Ising network of six spins with a mode that reaches two spins

With Pauli matrices X, Y, Z, and no cut-off on the quanta, whose energy is the unit,
H = h + a†a + gV(a + a†), g = 0.5,
h = 0.25(X₁ + X₂ + X₃ + X₄ + X₅ + X₆) + 0.5(Z₁Z₂ + Z₂Z₃ + Z₂Z₄ + Z₂Z₆ + Z₃Z₄ + Z₃Z₅ + Z₄Z₅ + Z₄Z₆ + Z₅Z₆),
V = Z₁ + Z₆.
Enclose the lowest energy E.

Bounds are rounded outwards (lower ones down, upper ones up). Gaps come from the printed numbers.

h has the lowest level −2.959. With |A|² = A†A, dropping |a + gV|² leaves h − 0.25V² ≥ −3.909, where
V² = 2 + 2Z₁Z₆.
The bound ignores the commutators
C = [h, V] = −0.5i(Y₁ + Y₆),
D = [V, C] = −X₁ − X₆,
C†C = 0.5 + 0.5Y₁Y₆.

Eigenstates have ⟨[H, Va]⟩ = ⟨(C − V)a − gV²⟩ = 0. Adding cg times this and its adjoint turns the square into |a + g(1 − c)V − gcC|², and leaves h − g²[(1 + c²)V² − c(1 − c)D + c²C†C]. Its lowest level, a lower bound on E for any c, is at least −3.907 at c = 0.02, −3.906 at 0.03, −3.906 at 0.05, −3.910 at 0.1 and −3.920 at 0.15 (near the best of eleven values tried, 20 ms in all). For c = 0.05 the operator is
h − 0.250625V² + 0.011875D − 0.000625C†C = −0.5015625 + 0.238125(X₁ + X₆) + 0.25(X₂ + X₃ + X₄ + X₅) + 0.5(Z₁Z₂ + Z₂Z₃ + Z₂Z₄ + Z₂Z₆ + Z₃Z₄ + Z₃Z₅ + Z₄Z₅ + Z₄Z₆ + Z₅Z₆) − 0.0003125Y₁Y₆ − 0.50125Z₁Z₆.

The adiabatic bound works with the coordinate q = (a + a†)/2 instead. The zero-point energy of an oscillator of frequency κ gives a†a ≥ (1 − κ²)q² − (1 − κ)/2, and what is left can be minimized at each q. The lowest level of h + qV is concave in q, so it lies above its chords, and its slope is at most 2 in size. At q = 0, ±0.2, …, ±1.2 it is at least −2.959, −3.326, −3.711, −4.101, −4.494, −4.888, −5.284. With κ = 0.25 the worst piece is −2.908 − 1.98q + 0.9375q² − 0.375, at q ≈ 1.056, so E ≥ −4.329. A finer and wider grid gives −4.329 at κ = 0.25, and a coherent state at q = 1 gives E ≤ −3.887.

Ritz gives −3.530 with 1 quantum, −3.760 with 2, −3.881 with 4 and −3.8921082 with 8. From below, E ≥ x if every 64×64 pivot Fₙ = h + n − x − (n + 1)g²VFₙ₊₁⁻¹V is positive, where a completed square shows Fₙ ≥ n/2 for large n. With that and Ritz at 18 quanta, E is in [−3.8921154, −3.8921153] (0.1 s). Relative to the shift from h's level (≈ 0.933) the gaps are 1.8% (square), 1.5% (commutator) and 47% (adiabatic).

uncertified means | h | V² | D | C†C
lowest level at c = 0 | −2.94 | 3.89 | 0.46 | 0.48
at c = 0.05 | −2.93 | 3.90 | 0.44 | 0.48
Ritz state, with ⟨a†a⟩ ≈ 0.97 | −2.92 | 3.94 | 0.33 | 0.50

As g varies, with the lower bounds on the left:
g | square | commutator (c) | adiabatic (κ) | E | coherent state
0.125 | −3.016 | −3.016 (0.1) | −3.201 (0.75) | [−3.013, −3.012] | −3.004
0.25 | −3.190 | −3.189 (0.05) | −3.497 (0.55) | [−3.181, −3.180] | −3.171
0.375 | −3.486 | −3.484 (0.05) | −3.865 (0.35) | [−3.472, −3.471] | −3.464
0.5 | −3.909 | −3.906 (0.05) | −4.329 (0.25) | [−3.893, −3.892] | −3.887
0.75 | −5.137 | −5.135 (0.03) | −5.595 (0.1) | [−5.124, −5.123] | −5.121
1 | −6.875 | −6.873 (0.02) | −7.349 (0.05) | [−6.865, −6.864] | −6.863